Two-sided bounds on the ionization energies of H₂BLi

H₂BLi is planar (yz), with B–Li in that order along the twofold axis z. It has B–H = 1.22 Å, B–Li = 2.19 Å and ∠HBLi = 125°. Ĥ is the Coulomb Hamiltonian of 6 electrons (4 more are frozen) in 10 orbitals: 3a₁² 1b₂² 4a₁² of Hartree–Fock (RHF) in cc-pVDZ, and the span of their 7 most occupied MP2 natural virtuals. Its rounded integrals define a finite-basis problem, not the continuum one. Energies are in eV, with totals counted from E(RHF) = −33.214 Eh. The Fock levels are 3a₁ −16.45 (48% on B), 1b₂ −11.20 (51% on H), 4a₁ −7.07 (67% on B), 1b₁ 5.61 (92% on B), 5a₁ 9.99 (66% on Li), 2b₂ 13.22, 3b₂ 15.62, 6a₁ 17.18 (50% on B), 2b₁ 19.19 and 7a₁ 20.61. Percentages are uncertified weights of orbitals on sets of like atoms and, below, of vectors in excitations i → a of the RHF determinant (only the largest are listed).

ψ is the lowest of 1338 ¹A₁ states (in C₂v). Bound the vertical ionization energies I₁ ≤ I₂ ≤ …, counted within each symmetry, to ²A₁ and ²B₂ states of H₂BLi⁺ in the same orbitals, with trial spaces of up to n + 1 holes and n particles (1h, 2h1p, …) and sharp floors under higher levels. Bounds are rounded outwards. Widths are taken from the printed bounds; other table entries, intermediate steps and diagnostics use unrounded values.

As exceptions, the intervals for I + ε and comparisons between bounds come from the printed numbers. In the tables, the Ritz value θ₁ is an upper bound, and so is rounded up.

A converged Temple bound fixes ψ's energy at −2.1789. Counted from there, Ritz values θ_j are upper bounds on I_j. Let W be the Gram matrix of their residuals, with W₁₁ = σ₁². Let β_m be level m + 1, rounded down after an untimed diagonalization and proved by a Cholesky factorization, so that I_(m+1) ≥ β_m. If θ_m < β_m, the eigenvalues of the m×m matrix θ_j δ_jk − W_jk/√((β_m − θ_j)(β_m − θ_k)) are lower bounds on I₁ to I_m (Lehmann; Temple for m = 1).

²A₁ has 880 states, beginning with 91% 4a₁ hole, 80% 3a₁ hole, 87% 4a₁² → 5a₁ and 32% 1b₂ 4a₁ → 3b₂, and β₁ = 14.87, β₂ = 17.43 and β₃ = 21.07. The bare 4a₁ hole has θ = 7.068 + 2.179, and 32% of its variance is from 2h1p terms; its largest part is 11% 3a₁ 1b₂ 4a₁ → 3b₂ 6a₁. At 3h2p, θ₁ = 6.954, θ₂ = 15.074, W₁₁ = 6.195, W₂₂ = 9.561 and |W₁₂| = 0.9464. Temple gives I₁ ≥ 6.954 − 6.195/(14.87 − 6.954) ≈ 6.17. For m = 2 the diagonal is 6.954 − 6.195/10.476 = 6.36 and 15.074 − 9.561/2.356 = 11.02, and the coupling 0.9464/√(10.476×2.356) = 0.190, so I₁ ≥ 6.35 and I₂ ≥ 11.02.
space | size | ms | θ₁ | σ₁ | I₁ ≥ (m = 1) | I₁ ≥ (m = 2) | I₁ ≥ (m = 3) | I₂ without β₁
1h | 2 | 2 | 9.25 | 8.93 | −4.93 | – | – | ≤ 18.64
2h1p | 25 | 3 | 8.06 | 7.00 | 0.85 | −21.03 | −5.58 | [4.27, 16.23]
3h2p | 147 | 5 | 6.96 | 2.49 | 6.17 | 6.35 | 5.72 | [11.02, 15.08]
4h3p | 442 | 19 | 6.867 | 1.14 | 6.705 | 6.744 | 6.775 | [14.64, 14.91]
5h4p | 754 | 68 | 6.8504 | 0.273 | 6.8410 | 6.8432 | 6.8450 | [14.861, 14.875]
At 4h3p, m = 3 is 1.8 times as tight as Temple. At 2h1p, m = 2 is 4.0 times looser than Temple.

²B₂ has 864 states, beginning with 88% 1b₂ hole, 82% 1b₂ 4a₁² → 1b₁², 66% 1b₂ 4a₁ → 5a₁ and 41% 4a₁² → 2b₂, and β₁ = 18.78, β₂ = 19.48 and β₃ = 20.00. The bare 1b₂ hole has θ = 11.198 + 2.179, and 40% of its variance is from 2h1p terms; its largest part is 12% 1b₂ 4a₁ → 5a₁. At 2h1p, Temple gives I₁ ≥ 11.703 − 6.968²/(18.78 − 11.703) ≈ 4.84.
space | size | ms | θ₁ | σ₁ | I₁ ≥ (m = 1) | I₁ ≥ (m = 2) | I₁ ≥ (m = 3)
1h | 1 | 1 | 13.38 | 9.48 | −3.25 | – | –
2h1p | 23 | 3 | 11.71 | 6.97 | 4.84 | – | –
3h2p | 144 | 5 | 10.45 | 2.74 | 9.54 | – | –
4h3p | 434 | 18 | 10.34 | 1.37 | 10.11 | −13.48 | 3.77
5h4p | 740 | 63 | 10.3087 | 0.241 | 10.3017 | 10.3022 | 10.3025
At 4h3p, m = 2 is 100 times looser than Temple.

The best bounds, including those from β, compare with Koopmans' theorem (ε is the Fock level, as rounded) as follows, for the distinct tabulated levels enclosed to within 2 eV:
state | largest part | I | width/I | Koopmans' −ε | I + ε
1 ²A₁ | 91% 4a₁ hole | [6.8450, 6.8504] | 0.079% | 7.07 | [−0.2250, −0.2196]
1 ²B₂ | 88% 1b₂ hole | [10.3025, 10.3087] | 0.060% | 11.20 | [−0.8975, −0.8913]
2 ²A₁ | 80% 3a₁ hole | [14.87, 14.875] | 0.034% | 16.45 | [−1.580, −1.575]